Bounds on the magnetization curve of the spin-1/2 Heisenberg antiferromagnet on the doubly decorated triangular lattice, J = (1/2, 1)

Spins 1/2 sit on the infinite triangular lattice with two extra sites in a row on every bond. Its 2D cell has seven sites (A, B1 to B6), and B2(−1,0) is B2 shifted by (−1,0) cells. Each cell's nine bonds form two symmetry classes:
class 1, J₁ = 1/2: A–B1, A–B2, A–B3, A–B4, A–B5, A–B6 (making six-arm stars)
class 2, J₂ = 1: B1–B2(−1,0), B3–B5(0,1), B4–B6(−1,1) (making dimers)
H = Σ J Sᵢ·Sⱼ − h Σ Sᶻᵢ counts each bond once, with ħ = 1. Bound the ground-state energy per site e at every h ≥ 0, and the field h* at which all spins become polarized.

Decimal bounds and ranges are rounded outwards (lower ends down, upper ends up), the cone's coefficient of sin²θ up and its highest h down. Gaps and the trial energy's size come from the rounded bounds.

Let c₁, c₂ be the mean of ⟨S·S⟩ over each class, and m that of ⟨Sᶻ⟩, which by site letter is m = (1/7)m(A) + (6/7)m(B). Then e = (3/7)c₁ + (3/7)c₂ − hm. A piece with total spin T has Tᶻ ≤ T, so any rising line under its levels, plotted against T, is an operator inequality in Tᶻ. Averaged over the piece's symmetry copies, it holds for these means in any state. S₁, S₂, … are a piece's spins as listed, and a sum of spins shares its letter with its quantum number.

The bond A–B1 has levels −3/4, 1/4 at T = 0, 1, so c₁ ≥ max[−3/4, m(A) + m(B) − 3/4].
The bond B1–B2(−1,0) likewise gives c₂ ≥ max[−3/4, 2m(B) − 3/4].
(a) On the six-arm star {A, B1, B2, B3, B4, B5, B6}, K = S₂+…+S₇ and T = S₁+K give S₁·K = (1/2)T(T+1) − (1/2)K(K+1) − 3/8. Its lowest level for each T is −1, −3/2, −2, 3/2 at T = 1/2, 3/2, 5/2, 7/2, and Tᶻ averages to m(A) + 6m(B). So
  6c₁ ≥ max[−2, (7/2)m(A) + 21m(B) − 43/4].
(b) On the two-arm star {B1, A, B2(−1,0)}, K = S₂+S₃ and T = S₁+K give S₁·K = (1/2)T(T+1) − (1/2)K(K+1) − 3/8. Its lowest level for each T is −1, 1/2 at T = 1/2, 3/2, and Tᶻ averages to m(A) + 2m(B). So
  c₁ + c₂ ≥ max[−1, (3/2)m(A) + 3m(B) − 7/4].

Minimizing e under these, with c₁ ≤ 1/4, c₂ ≤ 1/4, |m(A)| ≤ 1/2 and |m(B)| ≤ 1/2, gives a broken line:
h | optimal c₁, c₂ | optimal m(A), m(B) | e ≥
0 to 6/5 | −1/3, −2/3 | 3/8, 1/24 | −3/7 − (5/56)h
6/5 to 9/4 | −1/3, 1/12 | 0, 5/12 | −3/28 − (5/14)h
above 9/4 | 1/4, 1/4 | 1/2, 1/2 | 3/14 − (1/2)h
As e is concave in h, and its slope is at least −1/2, only the corners need proof, each by a positive combination of the inequalities:
  h = 0: e = (3/7)(c₁ + c₂) ≥ −3/7
  h = 6/5: e = (6/35)(c₁ − m(A) − m(B)) + (3/7)(c₂ − 2m(B)) + (9/35)c₁ ≥ −9/70 − 9/28 − 3/35 = −15/28
  h = 9/4: e = (6/35)(c₁ − m(A) − m(B)) + (3/7)(c₂ − 2m(B)) + (3/140)(12c₁ − 7m(A) − 42m(B)) ≥ −9/70 − 9/28 − 129/280 = −51/56

Trial states give upper bounds. In the cone state the spins have azimuth 0° at A, 155° at B1, 205° at B2, 155° at B3, 205° at B4, 205° at B5, 155° at B6, advancing by 240° and 120° per cell along the axes, and one polar angle θ. So e ≤ −0.2026 sin²θ + (3/14) cos²θ − (1/2)h cos θ, which is least at cos θ ≈ 0.5997 h, up to 1.
State 1 has each class-2 bond at its lowest level with T = Tᶻ = 0, and the other spins up: c₁ = 0, c₂ = −3/4 and m = 1/14, so e ≤ −9/28 − (1/14)h.
State 2 has all spins up: c₁ = 1/4, c₂ = 1/4 and m = 1/2, so e ≤ 3/14 − (1/2)h.

The pieces are added one at a time below. Gaps are relative to 0.321, the size of the trial energy at h = 0. The last column is what the inequalities allow once e is at most the trial energy, before that is rounded.
h | e ≥ from bonds | with (a) | with (b) | e ≤ | gap | m over its saturated value
0 | −0.643 | −0.465 | −0.429 | −0.321 (state 1) | 34% | ≤ 0.36
0.5 | −0.643 | −0.495 | −0.474 | −0.357 (state 1) | 36% | ≤ 0.52
1 | −0.643 | −0.524 | −0.518 | −0.392 (state 1) | 39% | ≤ 0.83
1.5 | −0.750 | −0.643 | −0.643 | −0.539 (cone) | 32% | 0.14 to 0.99
2 | −0.929 | −0.822 | −0.822 | −0.785 (state 2) | 12% | 0.62 to 1.00

Above h = 9/4 the lower bound equals the polarized state's energy, so h* ≤ 9/4. The cone is lower than that state up to h = 1.667. Small tilts εu, with u = 6, −2, −2, −1, −2, −1, −2 on A, B1, B2, B3, B4, B5, B6 and reversed with each step along the first axis, do better. As Σ(uᵢ − uⱼ)² is 354 and 32 by class, they change a cell's energy by ε²/2 times hΣSᵢuᵢ² − ΣJSᵢSⱼ(uᵢ − uⱼ)² = 27h − 209/4, which is negative for h < 209/108. So 1.935 ≤ h* ≤ 2.250.